Certifying the spin gap of a seven-site cluster with 14 bonds in the attractive Hubbard model

The seven sites have one orbital each, and the 14 bonds are 1–2–3–4–5–6, 1–3, 1–4, 1–5, 2–4, 2–5, 3–5, 4–6, 4–7 and 5–7. The Hamiltonian is H = −t Σ hᵢⱼ + U Σ nᵢ↑nᵢ↓, where hᵢⱼ = Σσ (c†ᵢσ cⱼσ + h.c.) hops along a bond. Here t = −1 and U = −2, so energies are in units of |t|.

For seven electrons in this finite lattice model, E(S) is the lowest energy with total spin S. Which spin lies lowest, and by how much?

Bounds are rounded outwards (lower ones down, upper ones up, after a tiny safety margin that can shift even round values). Gaps and percentages come from the rounded numbers.

The one-electron levels are −2.222, −1 (three times), 0, 0.818 and 4.404, so seven free electrons leave an open shell, with five in the three orbitals at −1. That level is spanned by |1⟩ − |2⟩, |1⟩ − |3⟩ and |4⟩ − |5⟩.

S | multiplets | free electrons | E(S) ≤ (numerical eigenvector)
1/2 | 784 | −9.44 | −13.762
3/2 | 392 | −8.44 | −11.589
5/2 | 48 | −6.63 | −8.394
7/2 | 1 | 0.00 | 0.001

The trial states suggest Δ = E(3/2) − E(1/2) ≈ 2.173, but a positive lower bound on Δ needs a lower bound on E(3/2) above −13.762. We minimize ⟨H⟩ over moments for which ⟨A†B⟩ is a positive semidefinite matrix, and verify the dual solution in interval arithmetic. The sector enters as ⟨A†Z⟩ = 0 for Z = Σnᵢ − 7 and the total Sᶻ − S and S⁺, which annihilate a multiplet's top state. Moments are averaged over the 24 permutations of the sites that preserve H. Rung 0 draws A and B from 1, cᵢσ, nᵢ, nᵢ↑nᵢ↓, cᵢ↑cᵢ↓ and the spins Sᵢ, and each later rung adds a family, all together with adjoints, spin-rotated images and i ↔ j.

rung | added | moments | seconds | E(1/2) ≥ | E(3/2) ≥ | Δ ≥ | Δ ≤
0 | – | 78 and 78 | 0.1 | −15.444 | −12.444 | 1.318 | 3.855
1 | nᵢ↓cᵢ↑ on the 7 sites | 108 and 108 | 0.09 | −13.985 | −11.723 | 2.039 | 2.396
2 | c†ⱼ↓cᵢ↑cᵢ↓ on the 14 bonds | 247 and 247 | 0.4 | −13.907 | −11.673 | 2.089 | 2.318
3 | nᵢcⱼ↑ on the 14 bonds | 383 and 383 | 0.7 | −13.783 | −11.623 | 2.139 | 2.194
4 | c†ᵢσ cⱼσ′ and cᵢσ cⱼσ′ on the 14 bonds | 470 and 470 | 0.9 | −13.775 | −11.602 | 2.160 | 2.186
5 | c†ₖ↓cᵢ↑cᵢ↓ on the 7 pairs i, k two bonds apart | 561 and 561 | 1.2 | −13.772 | −11.598 | 2.164 | 2.183

Rung 0 is the first to prove Δ > 0, and the last bracket is 0.87% as wide as the expected gap. For the other spins, rung 0 without the condition on S⁺ gives E(S) ≥ −8.626 for all S ≥ 5/2. So the ground state is a doublet, and these bounds put every other spin at least 2.164 higher. Here the sectors are small enough for verified Cholesky factorizations of H − E. With the numerical eigenvectors they give −13.7630 ≤ E(1/2) ≤ −13.7629 and −11.5894 ≤ E(3/2) ≤ −11.5893, so 2.1735 ≤ Δ ≤ 2.1737. The differences of each rung's two lower bounds, 2.262, 2.234, 2.160, 2.173 and 2.174 from rung 1 on, are only estimates. At rung 5, a rotation-invariant mixture with only ⟨S²⟩ ≥ 15/4 has 282 moments and gives E(3/2) ≥ −12.916, a loss of 1.318. Keeping Sᶻ = 3/2 but dropping the condition on S⁺ gives −11.598, with no loss at these digits.

Some uncertified moments at rung 5, beside the symmetry-averaged trial states', are:

moment | S = 1/2, optimum | S = 1/2, trial | S = 3/2, optimum | S = 3/2, trial
⟨Sᶻ₁⟩ | 0.149 | 0.155 | 0.175 | 0.168
⟨Sᶻ₄⟩ | 0.012 | 0.005 | 0.243 | 0.251
⟨Sᶻ₆⟩ | 0.015 | 0.013 | 0.246 | 0.246
⟨h₁₂⟩ | −0.720 | −0.713 | −0.732 | −0.744
⟨h₁₄⟩ | −0.514 | −0.515 | −0.446 | −0.445
⟨h₄₅⟩ | −0.870 | −0.898 | −0.106 | −0.074
⟨h₄₆⟩ | −0.749 | −0.749 | −0.810 | −0.810
electrons per orbital at −2.222 | 1.948 | 1.948 | 1.970 | 1.971
electrons per orbital at −1.000 | 1.648 | 1.650 | 1.319 | 1.318
electrons per orbital at 0.000 | 0.011 | 0.009 | 0.995 | 1.000
electrons per orbital at 0.818 | 0.075 | 0.071 | 0.063 | 0.058
electrons per orbital at 4.404 | 0.022 | 0.022 | 0.015 | 0.016

For other values of U the first rungs give these lower bounds on Δ.

U | E(1/2) ≤ | E(3/2) ≤ | difference | rung 1 | rung 2 | rung 3 | rung 4 | rung 5
−8 | −29.438 | −22.597 | 6.841 | 6.430 | 6.587 | 6.748 | 6.789 | 6.797
1 | −7.579 | −7.100 | 0.479 | 0.398 | 0.423 | 0.453 | 0.469 | 0.472
2 | −6.062 | −5.955 | 0.107 | −0.250 | −0.159 | −0.042 | 0.040 | 0.056
4 | −4.502 | −4.242 | 0.260 | −0.707 | −0.514 | −0.211 | −0.025 | 0.003
8 | −2.835 | −2.573 | 0.262 | −0.905 | −0.768 | −0.270 | −0.041 | −0.024
16 | −1.560 | −1.434 | 0.126 | −0.727 | −0.655 | −0.192 | −0.018 | −0.012